A bulk donor with Rashba coupling, in an in-plane Zeeman field

In effective atomic units, H = ½p² + 0.2(σ_xp_y − σ_yp_x) − σ_x − 1/r, with Pauli matrices σ. Enclose E, the lowest level with even parity under x → −x combined with σ_x and even parity in z, in the 3D continuum.

Bounds are rounded outwards (lower ones down, upper ones up), and each ε up to which W ≥ 0 is proved is rounded down. Gaps and percentages come from the printed numbers.

Without the attraction, H₀ has the lowest band ½p² − √((0.2p_y − 1)² + (0.2p_x)²). At its minimum the spin lies along the field, and the energy is E₀ = −0.2²/2 − 1 = −1.02. Below, a label (m, spin) stands for its normalized projection on the mirror sector, so that m = 0 with ↑ has the spinor (|↑⟩ + |↓⟩)/√2.

Absorbing the coupling into a matrix gauge field costs at most (0.04 + 0.04)/2, so the diamagnetic inequality gives E ≥ −0.5 − 0.04 − 1 = −1.54. Giving 0.415p² to the attraction puts its lowest level in this sector, n = 1, at −0.5/0.83. Then the band of H₀ − 0.415p² starts at −0.2²/0.34 − 1 = −19/17. Together, E ≥ −1.7201. From above, the trial function e^(−λr) with nℓ, m, spin = 1s, 0, ↑ has ⟨H⟩ = 0.5λ² − λ − 1, and λ = 1 gives E ≤ −1.5.

To prove E ≥ ε, show that H − ε has no negative eigenvalue. For a share t of the kinetic energy, write H − ε = [t(p² + λ²)/2 − 1/r] + W. The bracket is diagonal in the Sturmians, which are Coulomb functions with the common exponent λ and ⟨1/r⟩ = 1. Its entries are tλn − 1, with n = radial nodes + ℓ + 1, so only the first few are negative. If W ≥ 0, then W ≥ WP(PWP)⁻¹PW for any projector P (Aronszajn), and with P on a few Sturmians that leaves a finite matrix. For one function φ, with w = ⟨s, Wφ⟩ on each Sturmian s, the determinant changes sign, so that one negative eigenvalue is lifted, if ⟨φ, Wφ⟩ + Σw²/(tλn − 1) < 0. Sturmians left out of a table have w = 0.

Take t = 0.84, λ = 1 and ε = −1.548. Then the band of H₀ − 0.42p² starts at −0.2²/0.32 − 1 = −1.125. That is at least ε + tλ²/2 = −1.128, so W ≥ 0. For the single Sturmian φ with nℓ, m, spin = 1s, 0, ↑,
  Wφ = [0.16/r + 1.048 + 0.2(σ_xp_y − σ_yp_x) − σ_x]φ.
The table has each operator's element between s and φ at λ = 1. By scaling, w is their sum with the weights 1.048, 0.2 and −1, plus 0.16 for s = φ.
s (nℓ, m, spin) | overlap | σ_xp_y − σ_yp_x | σ_x | w | tλn − 1 | w²/(tλn − 1)
1s, 0, ↑ | 1 | 0 | 1 | 0.2080 | −0.16 | −0.2704
2s, 0, ↑ | −√2/2 | 0 | −√2/2 | −0.03394 | 0.68 | 0.0017
2p, 1, ↓ | 0 | −1 | 0 | −0.2000 | 0.68 | 0.05882
The last column and ⟨φ, Wφ⟩ = 0.2080 add up to −0.0019 < 0. That lifts the bracket's only negative entry, so E ≥ −1.548.

A mixture φ = Σ c·s does better, at t = 0.56, λ = 1.3 and ε = −1.527. Then the band of H₀ − 0.28p² starts at −0.2²/0.88 − 1 = −23/22. That covers ε + tλ²/2 = −1.0538. With ⟨X⟩ for ⟨s, Xφ⟩ at λ = 1.3,
  w = ⟨s, Wφ⟩ = 0.572·n·c + 0.682⟨1⟩ + 0.2⟨σ_xp_y − σ_yp_x⟩ − ⟨σ_x⟩.
s (nℓ, m, spin) | c | ⟨1⟩ | ⟨σ_xp_y − σ_yp_x⟩ | ⟨σ_x⟩ | w | tλn − 1 | w²/(tλn − 1)
1s, 0, ↑ | 20 | 17.0164 | −2.00000 | 17.0164 | 5.6288 | −0.272 | −116.48
2s, 0, ↑ | −3 | −15.494 | 0 | −15.494 | 1.4951 | 0.456 | 4.9020
2p, 1, ↑ | 1 | 1.53846 | 0 | 3.07692 | −0.88369 | 0.456 | 1.7125
2p, 1, ↓ | 2 | 3.07692 | −20.0000 | 1.53846 | −1.1520 | 0.456 | 2.9103
3s, 0, ↑ | 0 | 2.82633 | 1.15470 | 2.82633 | −0.66783 | 1.184 | 0.377
3p, 1, ↑ | 0 | −0.76923 | 0 | −1.5385 | 1.0139 | 1.184 | 0.868
3p, 1, ↓ | 0 | −1.53846 | 4.24264 | −0.769231 | 0.56853 | 1.184 | 0.273
3d, 2, ↓ | 0 | 0 | −2.0000 | 0 | −0.40000 | 1.184 | 0.135
3d, 0, ↑ | 0 | 0 | −1.6330 | 0 | −0.32660 | 1.184 | 0.0901
Here Σ cw = 104.9 and the last column sums to −105.2. Their total is negative, so E ≥ −1.527.

Now P takes all Sturmians with n ≤ N. The upper bound is Rayleigh–Ritz's in the same shells, with its own λ, and both are checked in interval arithmetic.
N | functions | λ | t | lower | upper | gap/binding | seconds, given λ
1 | 1 | 1 | 0.84 | −1.547 | −1.500 | 0.093 | 0.009
2 | 4 | 1.2 | 0.65 | −1.52544 | −1.52348 | 0.0039 | 0.009
3 | 10 | 1.2 | 0.64 | −1.524511 | −1.524407 | 2.1e-4 | 0.009
5 | 35 | 1.2 | 0.64 | −1.52446549 | −1.52446507 | 8.3e-7 | 0.01
The binding energy obeys 0.50446507 ≤ E₀ − E ≤ 0.50446549, and relative gaps use its lower end. The earlier lower bounds fall short of the best upper one by 3.1% (diamagnetic inequality), 39% (shared kinetic energy), 4.7% (one-function projection) and 0.50% (mixture).

Perturbation theory from −1/2 adds −1 at first order, and −0.04 (ℓ = 1) at second order. Its total, −1.5400, is below the best lower bound by 3.1% of the binding energy.

At N = 3 and λ = 1.2, a small t leaves more Sturmians with tλn < 1, and a large t makes W ≥ 0 fail sooner:
t | 1/(tλ) | W ≥ 0 is proved up to ε = | lower
0.06 | 13.9 | −1.0645 | none found
0.2 | 4.17 | −1.1690 | none found
0.4 | 2.08 | −1.3214 | −1.52466
0.64 | 1.30 | −1.5164 | −1.524511
0.81 | 1.03 | −1.6885 | −1.689

The best Ritz function's moments (uncertified), with the first trial's in brackets, are ⟨1/r⟩ ≈ 1.01 (1.00), ⟨r⟩ ≈ 1.49 (1.50), ⟨σ_xp_y − σ_yp_x⟩ ≈ −0.244 (0) and ⟨σ_x⟩ ≈ 0.997 (1.00). The weights of ℓ = 0, 1 and 2 are 0.96060, 0.03877 and 6.3e-4.

Varying a factor on the coupling:
factor | E₀ | binding at least | at most
0.3 | −1.002 | 0.50039 | 0.50042
0.7 | −1.010 | 0.50217 | 0.50223
1 | −1.02 | 0.50446 | 0.50447
1.4 | −1.0392 | 0.50865 | 0.50866

The sector's lowest level of H + gσ_x is concave in g, and its slope is the mean ⟨σ_x⟩. So the chords between lower bounds at ±g and E ≤ −1.52446507 enclose that mean.
g | lower at g | lower at −g | mean ≥ | ≤
0.3 | −1.22570798 | −1.82367758 | 0.9958 | 0.9974
0.03 | −1.49456403 | −1.55437126 | 0.99670 | 0.99688
0.003 | −1.52147515 | −1.52745588 | 0.99664 | 0.99694